Temple's bound with a proved gap for a 10-site piece of the triangular lattice in the Hubbard model

The sites, with one orbital each, lie on a triangular grid:

 1   2
   3   4   5   6
     7   8   9
          10

The 17 nearest-neighbour bonds are 1–2–3–4–5–6, 7–8–9–10, 1–3, 2–4, 3–7, 4–7, 4–8, 5–8, 5–9, 6–9 and 8–10. The Hamiltonian is H = −t Σ hᵢⱼ + U Σ nᵢ↑nᵢ↓, where hᵢⱼ = Σσ (c†ᵢσ cⱼσ + h.c.) hops along a bond. Here t = 1 and U = 4, so energies are in units of t.

With four electrons and total spin 0, this finite lattice model has 825 multiplets, with energies E₀ ≤ E₁ ≤ …. We bound E₀ from both sides, using only products of the Hamiltonian with vectors.

Bounds are rounded outwards: lower ones (including Temple's ρ) down, and upper ones (the mean energies) up. Differences and percentages come from the printed numbers.

Temple's inequality says that a state with mean energy m and variance σ² gives E₀ ≥ m − σ²/(ρ − m), provided that m < ρ ≤ E₁. It follows from ⟨(H − E₀)(H − ρ)⟩ ≥ 0. A Ritz value for E₁ is an upper bound, so it can't serve as ρ. But the repulsion is positive, so no level Eⱼ falls as U grows, and at U = 0 all are known. The one-electron levels are −3.7535, −2.5021, −0.9556, −0.5695, 0.2683, 0.7882, 1.2928, 1.4314 and 2 (twice). Listing their occupations from the lowest up, the free singlets begin:

level | occupations | energy
E₀ | 22 | −12.5112
E₁ | 211 | −10.9647
E₂ | 2101 | −10.5786
E₃ | 21001 | −9.7408
E₄ | 121 | −9.7133
E₅ | 202 | −9.4182

The free E₁ gives ρ = −10.965, but at U = 4 the best trial state has m = −11.2742779, which leaves little room. So start from E₂ ≥ −10.579 and raise U in steps, with the start and the steps planned from the numerical low spectrum up to the final U. Eⱼ ≥ x means that at most j levels lie below x, so finding i of them in a window under x leaves at most j − i below the window, there and at all larger U. Residuals verify each value to 10⁻⁴ (<0.01 s in all, without the planning).

U | known | eigenvalues found below that | conclusion
0.85 | E₂ ≥ −10.579 | −10.5937 | E₁ ≥ −10.594

So ρ = −10.594 is valid at U = 4. The trial states are Lanczos vectors grown from the free ground singlet, which has Σ⟨nᵢ↑nᵢ↓⟩ = 0.0192 + 0.0486 + 0.0906 + 2×0.0615 + 0.0476 + 0.0123 + 0.0181 + 0.0752 + 0.0113 = 0.4459, and so m ≈ −12.5112 + 4×0.4459. The tridiagonal matrix begins with −10.73, −0.61, 3.53, 1.96, 0.003 on its diagonal and 2.30, 3.11, 7.43, 4.55 beside it. Lehmann's bound is Temple's for the vector of the same Krylov space that makes it highest. Widths are shares of the 0.546 that m gains in all.

Lanczos steps | m ≥ E₀ | σ² | ρ − m | Temple | width | Lehmann | width
0 | −10.7278 | 5.29 | 0.1338 | −50.3 | 7248% | −50.3 | 7248%
1 | −11.225 | 0.433 | 0.631 | −11.92 | 127% | −11.87 | 118%
2 | −11.256 | 0.123 | 0.662 | −11.45 | 36% | −11.40 | 26%
3 | −11.270 | 0.0292 | 0.676 | −11.314 | 8.1% | −11.303 | 6.0%
4 | −11.2733 | 0.00719 | 0.6793 | −11.284 | 2.0% | −11.2811 | 1.4%
6 | −11.27418 | 0.000620 | 0.68018 | −11.27510 | 0.17% | −11.27481 | 0.12%
8 | −11.274262 | 0.000078 | 0.680262 | −11.27438 | 0.022% | −11.274330 | 0.012%
10 | −11.2742779 | 0.0000152 | 0.6802779 | −11.274301 | 0.0042% | −11.274290 | 0.0022%

Taking E₀ ≈ −11.2742779, after one step the upper bound is off by 0.049 and Temple's by 0.65. The inequality allows the admixed states to sit at ρ, 0.680 above E₀, while their typical excitation energy σ²/(m − E₀) is 0.433/0.049 ≈ 8.8. The numerical E₁ ≈ −9.704 in place of ρ would narrow Temple's last bracket by a factor of 2.31. Temple's last bound is −11.274301, and Lehmann's best gives −11.274290 ≤ E₀ ≤ −11.2742779. This singlet is nondegenerate, with the next at least 0.6802779 higher.